A sum of squares for spinless fermions on a graph of six sites and seven bonds

The c are fermion operators, and n = c†c. There are N particles. Enclose the lowest eigenvalue E₀ of
  (a) H = 2n₁n₂ + 2n₁n₃ + 2n₂n₃ + 2n₃n₄ + 2n₄n₅ + 2n₄n₆ + 2n₅n₆ − (c†₁c₂ + c†₁c₃ + c†₂c₃ + c†₃c₄ + c†₄c₅ + c†₄c₆ + c†₅c₆ + h.c.); N = 2
  (b) H = −n₁n₂ + 3n₁n₃ + 3n₂n₃ + 3n₃n₄ + 3n₄n₅ + 3n₄n₆ − n₅n₆ − (c†₁c₂ + 2c†₁c₃ + 2c†₂c₃ + 2c†₃c₄ + 2c†₄c₅ + 2c†₄c₆ + c†₅c₆ + h.c.); N = 2

Bounds are rounded outwards (lower ones down, upper ones up). Unless stated otherwise, percentages come from the rounded numbers as printed.

(a) The aim is to write the energy as a constant plus squares A†A, whose means cannot be negative. H is unchanged by complex conjugation and the site permutations (1 5 2 6)(3 4) and (1 2). Average the ground state over the group that these generate, and write ≃ between operators that then have equal means. Then H ≃ −4c†₁c₂ − 8c†₁c₃ − 2c†₃c₄ + 4n₁n₂ + 8n₁n₃ + 2n₃n₄. Take
  A₁ = c₁ − c₂ + n₁c₂ − n₂c₁
    A₁†A₁ = n₁ + n₂ − 2n₁n₂ − (c†₁c₂ + h.c.) ≃ 2n₁ − 2c†₁c₂ − 2n₁n₂
  A₂ = c₃ − 3c₄ + 3c₆ − n₂c₃ − n₃c₄
    A₂†A₂ = n₃ + 9n₄ + 9n₆ − n₂n₃ + 7n₃n₄ − (3c†₃c₄ − 3c†₃c₆ + 9c†₄c₆ − 3n₂c†₃c₄ + 3n₂c†₃c₆ + 3n₃c†₄c₆ + h.c.) ≃ 9n₁ + 10n₃ − 18c†₁c₃ + 6c†₁c₄ − 6c†₃c₄ − n₁n₃ + 7n₃n₄ + 6n₁c†₃c₄ − 6n₁c†₃c₅ − 6n₄c†₁c₃
  A₃ = 6c†₁ + 6c†₂ + 6c†₃ + 2c†₄ − 2n₄c†₃ − n₅c†₄ − n₆c†₄
    A₃†A₃ = 112 − 36n₁ − 36n₂ − 36n₃ − 24n₄ − 3n₅ − 3n₆ + 20n₃n₄ + 3n₄n₅ + 3n₄n₆ + 2n₅n₆ − 2n₄n₅n₆ − (36c†₁c₂ + 36c†₁c₃ + 12c†₁c₄ + 36c†₂c₃ + 12c†₂c₄ + 8c†₃c₄ − 12n₄c†₁c₃ − 12n₄c†₂c₃ − 6n₅c†₁c₄ − 6n₅c†₂c₄ − 4n₅c†₃c₄ − 6n₆c†₁c₄ − 6n₆c†₂c₄ − 4n₆c†₃c₄ + h.c.) ≃ 112 − 78n₁ − 60n₃ − 72c†₁c₂ − 144c†₁c₃ − 48c†₁c₄ − 16c†₃c₄ + 2n₁n₂ + 6n₁n₃ + 20n₃n₄ + 16n₁c†₃c₄ + 48n₁c†₃c₅ + 48n₄c†₁c₃ − 2n₁n₂n₃
  A₄ = c†₄c₃ − 8n₄n₅
    A₄†A₄ = n₃ − n₃n₄ + 64n₄n₅ − (8n₅c†₃c₄ + h.c.) ≃ n₃ + 64n₁n₃ − n₃n₄ − 16n₁c†₃c₄
  (Σn − 2) ≃ −2 + 4n₁ + 2n₃, whose mean is 0
Let W = 27A₁†A₁ + 8A₂†A₂ + A₃†A₃ + 4A₄†A₄ − 12(Σn − 2), and compare it with the energy term by term:
operator | coefficient in W | in 36H
c†₁c₂ | 27·(−2) − 72 = −126 | −144
c†₁c₃ | 8·(−18) − 144 = −288 | −288
c†₃c₄ | 8·(−6) − 16 = −64 | −72
n₁n₂ | 27·(−2) + 2 = −52 | 144
n₁n₃ | 8·(−1) + 6 + 4·64 = 254 | 288
n₃n₄ | 8·7 + 20 + 4·(−1) = 72 | 72
n₁ | 27·2 + 8·9 − 78 − 12·4 = 0 | 0
n₃ | 8·10 − 60 + 4 − 12·2 = 0 | 0
n₁c†₃c₄ | 8·6 + 16 + 4·(−16) = 0 | 0
c†₁c₄ | 8·6 − 48 = 0 | 0
n₁c†₃c₅ | 8·(−6) + 48 = 0 | 0
n₄c†₁c₃ | 8·(−6) + 48 = 0 | 0
n₁n₂n₃ | −2 | 0
1 | 112 − 12·(−2) = 136 | 0
So 36H ≃ W − 136 − 18c†₁c₂ − 8c†₃c₄ + 196n₁n₂ + 34n₁n₃ + 2n₁n₂n₃. As ⟨W⟩ ≥ 0 and products of n's have means in [0, 1] and the other terms in [−½, ½], E₀ ≥ (−136 − 9 − 4)/36 = −149/36 ≥ −4.1389.

For an upper bound, fill the orthogonal orbitals (−2, −2, −1, 1, 2, 2) and (1, 1, 1, 1, 1, 1). Then γᵢⱼ = ⟨c†ᵢcⱼ⟩ is the sum of vᵢvⱼ/|v|² over the orbitals v, so γ₁₁ = γ₂₂ = γ₅₅ = γ₆₆ = γ₁₂ = γ₅₆ = 7/18, γ₃₃ = γ₄₄ = 2/9, γ₁₃ = γ₂₃ = γ₄₅ = γ₄₆ = 5/18, γ₃₄ = 1/9. By Wick's theorem, ⟨nᵢnⱼ⟩ = γᵢᵢγⱼⱼ − γᵢⱼ², so ⟨n₁n₂⟩ = ⟨n₅n₆⟩ = 0, ⟨n₁n₃⟩ = ⟨n₂n₃⟩ = ⟨n₄n₅⟩ = ⟨n₄n₆⟩ = 1/108, ⟨n₃n₄⟩ = 1/27. This gives −4·(7/18) − 8·(5/18) − 2·(1/9) = −4 from the hopping and 8·(1/108) + 2·(1/27) = 4/27 from the interaction. So ⟨H⟩ = −104/27 ≤ −3.8518.

Hence −4.1389 ≤ E₀ ≤ −3.8518, a gap of 7.2% of the energy that the trial state gains by hopping (4). Numerically (uncertified) E₀ ≈ −3.9390, so the lower bound has 70% of the slack. Of the unrounded lower bound's slack in the ground state, in shares rounded to add up, the squares in turn hold 0%, 6%, 1%, 9%, and the leftover terms 84%.

(b) Average as before. Then H ≃ −4c†₁c₂ − 16c†₁c₃ − 4c†₃c₄ − 2n₁n₂ + 12n₁n₃ + 3n₃n₄. Take
  A₁ = 3c₁ + 5c₂ − 8c₃ + 3c₄ + 4n₃c₂ − n₃c₄ − 2n₄c₃
    A₁†A₁ = 9n₁ + 25n₂ + 64n₃ + 9n₄ + 56n₂n₃ + 31n₃n₄ + (15c†₁c₂ − 24c†₁c₃ + 9c†₁c₄ − 40c†₂c₃ + 15c†₂c₄ − 24c†₃c₄ + 12n₃c†₁c₂ − 3n₃c†₁c₄ + 3n₃c†₂c₄ − 6n₄c†₁c₃ − 10n₄c†₂c₃ + h.c.) ≃ 34n₁ + 73n₃ + 30c†₁c₂ − 128c†₁c₃ + 48c†₁c₄ − 48c†₃c₄ + 56n₁n₃ + 31n₃n₄ + 24n₃c†₁c₂ − 32n₄c†₁c₃
  A₂ = 8c†₁ + 8c†₂ + 10c†₃ + 3c†₄ − 2n₄c†₃
    A₂†A₂ = 237 − 64n₁ − 64n₂ − 100n₃ − 45n₄ + 36n₃n₄ − (64c†₁c₂ + 80c†₁c₃ + 24c†₁c₄ + 80c†₂c₃ + 24c†₂c₄ + 24c†₃c₄ − 16n₄c†₁c₃ − 16n₄c†₂c₃ + h.c.) ≃ 237 − 128n₁ − 145n₃ − 128c†₁c₂ − 320c†₁c₃ − 96c†₁c₄ − 48c†₃c₄ + 36n₃n₄ + 64n₄c†₁c₃
  A₃ = 3n₁ − 3n₂ − 3c†₁c₂ + 3c†₂c₁ − 4n₂n₃
    A₃†A₃ = 18n₁ + 18n₂ − 36n₁n₂ + 40n₂n₃ − 24n₁n₂n₃ − (18c†₁c₂ + 12n₃c†₁c₂ + h.c.) ≃ 36n₁ − 36c†₁c₂ − 36n₁n₂ + 40n₁n₃ − 24n₃c†₁c₂ − 24n₁n₂n₃
  (Σn − 2) ≃ −2 + 4n₁ + 2n₃, whose mean is 0
Let W = 2A₁†A₁ + A₂†A₂ + 2A₃†A₃ − 3(Σn − 2):
operator | in W | in 36H
c†₁c₂ | 2·30 − 128 + 2·(−36) = −140 | −144
c†₁c₃ | 2·(−128) − 320 = −576 | −576
c†₃c₄ | 2·(−48) − 48 = −144 | −144
n₁n₂ | 2·(−36) = −72 | −72
n₁n₃ | 2·56 + 2·40 = 192 | 432
n₃n₄ | 2·31 + 36 = 98 | 108
n₁ | 2·34 − 128 + 2·36 − 3·4 = 0 | 0
c†₁c₄ | 2·48 − 96 = 0 | 0
n₃c†₁c₂ | 2·24 + 2·(−24) = 0 | 0
n₄c†₁c₃ | 2·(−32) + 64 = 0 | 0
n₃ | 2·73 − 145 − 3·2 = −5 | 0
n₁n₂n₃ | 2·(−24) = −48 | 0
1 | 237 − 3·(−2) = 243 | 0
So 36H ≃ W − 243 + 5n₃ − 4c†₁c₂ + 240n₁n₃ + 10n₃n₄ + 48n₁n₂n₃. Thus E₀ ≥ (−243 − 2)/36 = −245/36 ≥ −6.8056.

For an upper bound, fill the orthogonal orbitals (3, 3, 3, 4, 3, 3) and (3, 4, 3, −3, −3, −3). Then γ₁₁ = γ₃₃ = γ₅₅ = γ₆₆ = γ₁₃ = γ₅₆ = 18/61, γ₂₂ = γ₄₄ = 25/61, γ₁₂ = γ₂₃ = γ₄₅ = γ₄₆ = 21/61, γ₃₄ = 3/61. By Wick's theorem, ⟨n₁n₂⟩ = ⟨n₂n₃⟩ = ⟨n₄n₅⟩ = ⟨n₄n₆⟩ = 9/3721, ⟨n₁n₃⟩ = ⟨n₅n₆⟩ = 0, ⟨n₃n₄⟩ = 441/3721. This gives −14·(21/61) − 6·(18/61) − 4·(3/61) = −414/61 from the hopping and 8·(9/3721) + 3·(441/3721) = 1395/3721 from the interaction. So ⟨H⟩ ≤ −6.4119.

Hence −6.8056 ≤ E₀ ≤ −6.4119, a gap of 5.8% of the energy that the trial state gains by hopping (6.787). Numerically E₀ ≈ −6.6051, so the lower bound has 51% of the slack. The squares hold 15%, 13%, 3%, and the leftover terms 69%.